Beyond T2 with three-electron density matrices: singlet HBBH, (6e, 8o)

The model geometry, chosen for the singlet, is linear, with these bond lengths in Å: B1–B2 1.54; B1–H1, B2–H2 1.19. H is the Coulomb Hamiltonian of 6 electrons in the 8 natural orbitals of a ¹B₁g CASSCF/def2-SVP solution, with 3 inner orbitals (2 ag, 1 b₁u) kept full. This finite model is defined by its integrals in double precision, and its lower bounds say nothing about the continuum.

Orbitals (D2h labels; main atomic weights):
1 (ag): σ(B–H); H 1s 51%, B 2s 25%
2 (b₁u): σ(B–H); H 1s 45%, B 2p 34%
3 (b₂u), 4 (b₃u): π(B1–B2); B 2p 100%
5 (b₂g), 6 (b₃g): π*(B1–B2); B 2p 100%
7 (b₁u): σ*(B–H); H 1s 53%, B 2s 31%
8 (ag): σ*(B–H); H 1s 49%, B 2s 27%

The determinant Φ with occupations |22200000⟩ lies at −50.3306 hartree. E is H's lowest singlet eigenvalue, in millihartree (mEh) from there, and −E will be called the correlation energy. How much of the gap that the two-electron conditions leave do the four three-electron conditions close, and which of them matter?

Energy bounds are rounded outwards (lower ones down, upper ones up). The gaps and percentages that follow come from the printed numbers, except the last sentence's shares, which are rounded to add up to 100%.

⟨H⟩ is linear in the one- and two-electron density matrices (the moments), so its minimum under conditions that every state obeys is a lower bound, here certified in interval arithmetic. The minimizing moments are called the optimum. With annihilators a, occupations n = a†a and their total N, ⟨B†B⟩ ≥ 0 for any linear combination B of monomials aa (D), a†a† (Q) or a†a (G). For aaa (T1) or a†aa (T2), the three-electron terms cancel in ⟨B†B + BB†⟩ ≥ 0. The moments are spin-invariant, and obey the sum rules ⟨X(N − 6)⟩ = ⟨XS_z⟩ = 0 for X = 1 or a†a.

Full CI (136 ¹B₁g functions) gives a state Ψ with the leading weights |22110000⟩ 0.945, |22001100⟩ 0.033, |11110011⟩ 0.0075, |02110020⟩ 0.0021, |20110020⟩ 0.0020, |02110002⟩ 0.0019. By symmetry Φ has no weight in it, so the correlation energy here includes a change of configuration. Another singlet has practically the same energy, so an optimum may resemble a mixture of states more than Ψ. Ψ proves E ≤ −65.9610 and is numerically exact, so a lower bound's gap to that is its own slack. With two-electron moments alone:
conditions | E ≥ | gap | gap over −E | seconds
DQG | −76.02 | 10.059 | 15% | 0.1
DQG+T1 | −73.09 | 7.129 | 11% | 0.3
DQG+T1+T2 | −66.188 | 0.227 | 0.34% | 0.9

T1 and T2 each ask only that a sum of two squares be positive. With three-electron moments as further unknowns, each square can be held positive alone: ⟨B†B⟩ ≥ 0 for B of type aaa (D3) and a†a†a† (Q3), which add up to T1, and a†aa (E3) and a†a†a (F3), which add up to T2. The sum rules, now also with X = a†a†aa, tie the 20 electron triples to the 15 pairs. The unknowns grow from 202 to 2,326, and the new conditions are matrices of these sizes, by spatial symmetry.
operators | ag | b₁g | b₂g | b₃g | au | b₁u | b₂u | b₃u
D3, Q3, spin 1/2 | 26 | 16 | 21 | 21 | 16 | 26 | 21 | 21
D3, Q3, spin 3/2 | 6 | 8 | 7 | 7 | 8 | 6 | 7 | 7
E3, F3, spin 1/2 | 80 | 48 | 64 | 64 | 48 | 80 | 64 | 64
E3, F3, spin 3/2 | 32 | 24 | 28 | 28 | 24 | 32 | 28 | 28

Each line below adds some of them to DQG+T1+T2. An eigenvalue is the least value of a condition's mean square over B with coefficients of norm 1, and the last column has those below −10⁻⁵ of the conditions left out, at the optimum found. That optimum is uncertified. Its three-electron moments do not enter ⟨H⟩ and need not be unique, so one violated inequality can sometimes be mended at no cost, even where the whole condition cannot.
added | E ≥ | gap over −E | share of the DQG+T1+T2 gap closed | seconds | eigenvalues
D3 and Q3 | −66.167 | 0.31% | 9.3% | 11 | E3 −0.0028, F3 −0.0034
E3 | −66.0116 | 0.077% | 78% | 13 | D3 −0.00003, Q3 −0.00017, F3 −0.00033
F3 | −66.181 | 0.33% | 3.1% | 14 | D3 −0.0041, Q3 −0.00001, E3 −0.0058
E3 and F3 | −65.9825 | 0.033% | 91% | 17 | D3 −0.00002
all four | −65.9753 | 0.022% | 94% | 18 | –

With D3 and Q3, the optimum violates F3, for example on orbitals 2 [σ(B–H)], 3, 4 [π(B1–B2)] and 5, 6 [π*(B1–B2)]. Take B₁ = a†₃↑a†₆↓a₄↓, B₂ = a†₄↑a†₆↓a₃↓ and B₃ = a†₂↑a†₂↓a₅↓.
rounded mean of | Ψ | optimum
B₁†B₁ = (1−n₃↑)n₄↓(1−n₆↓) = n₄↓ − n₃↑n₄↓ − n₄↓n₆↓ + n₃↑n₄↓n₆↓ | 0.0008 | 0.2411
B₂†B₂ = n₃↓(1−n₄↑)(1−n₆↓) | 0.0013 | 0.2411
B₃†B₃ = (1−n₂↑)(1−n₂↓)n₅↓ | 0.0007 | 0.0008
B₁†B₂ = −(1−n₆↓)a†₄↑a†₄↓a₃↓a₃↑ | 0.0000 | 0.2402
B₁†B₃ = a†₄↓a₆↓a₃↑a†₂↑a†₂↓a₅↓ = −a†₂↑a†₂↓a†₄↓a₆↓a₅↓a₃↑ | 0.0000 | 0.0020
B₂†B₃ = a†₃↓a₆↓a₄↑a†₂↑a†₂↓a₅↓ = −a†₂↑a†₂↓a†₃↓a₆↓a₅↓a₄↑ | 0.0000 | −0.0020
For B = B₁ − B₂ − B₃, the last column gives ⟨B†B⟩ = 0.2411 + 0.2411 + 0.0008 − 2×0.2402 − 2×0.0020 − 2×0.0020 = −0.0054, against 0.0028 in Ψ. T2 lets this pass, because the optimum's ⟨BB†⟩ is about 0.98, which makes up for it. Imposing this 3×3 block alone gains next to nothing.

With F3, the optimum violates E3, for example on orbitals 2 [σ(B–H)], 3, 4 [π(B1–B2)], 5, 6 [π*(B1–B2)] and 7 [σ*(B–H)]. Take B₁ = a†₇↑a₄↑a₃↑ and B₂ = a†₂↑a₆↑a₅↑.
rounded mean of | Ψ | optimum
B₁†B₁ = n₃↑n₄↑(1−n₇↑) = n₃↑n₄↑ − n₃↑n₄↑n₇↑ | 0.0007 | 0.0012
B₂†B₂ = (1−n₂↑)n₅↑n₆↑ | 0.0000 | 0.0001
B₁†B₂ = a†₃↑a†₄↑a₇↑a†₂↑a₆↑a₅↑ = −a†₂↑a†₃↑a†₄↑a₇↑a₆↑a₅↑ | 0.0000 | −0.0023
In the last column the cross term's size exceeds the Cauchy–Schwarz limit √(0.0012×0.0001) = 0.0003. For B = B₁ + B₂, ⟨B†B⟩ = 0.0012 + 0.0001 − 2×0.0023 = −0.0033, against 0.0007 in Ψ. T2 lets this pass, because the optimum's ⟨BB†⟩ is about 0.96, which makes up for it. Imposing this 2×2 block alone gains next to nothing.

The optima can be compared with Ψ. In this selection, n with no arrow counts both spins, and S is an orbital's spin.
rounded mean of | Ψ | all four | DQG+T1+T2 | DQG
n₁ | 1.979 | 1.979 | 1.979 | 1.968
n₂ | 1.979 | 1.979 | 1.978 | 1.965
n₃, n₄ | 0.966 | 0.966 | 0.966 | 0.974
n₅, n₆ | 0.038 | 0.038 | 0.038 | 0.038
n₇ | 0.018 | 0.018 | 0.019 | 0.023
n₈ | 0.017 | 0.017 | 0.017 | 0.020
a†₇↑a†₇↓a₁↓a₁↑ | −0.047 | −0.047 | −0.047 | −0.043
a†₇↑a†₇↓a₂↓a₂↑ | −0.046 | −0.046 | −0.046 | −0.052
a†₈↑a†₈↓a₁↓a₁↑ | −0.044 | −0.044 | −0.044 | −0.054
S₃·S₄ | −0.721 | −0.361 | −0.360 | −0.358
S₅·S₆ | −0.025 | −0.012 | −0.012 | −0.005

So −65.9753 ≤ E ≤ −65.9610. The three-electron conditions divide the gap by about 0.227/0.0143 = 16, for 20 times the run time. What is left is the sum of the certificate's squares in Ψ. In the one found, before rounding, E3 holds 67%, F3 holds 27% and D3 holds 6%.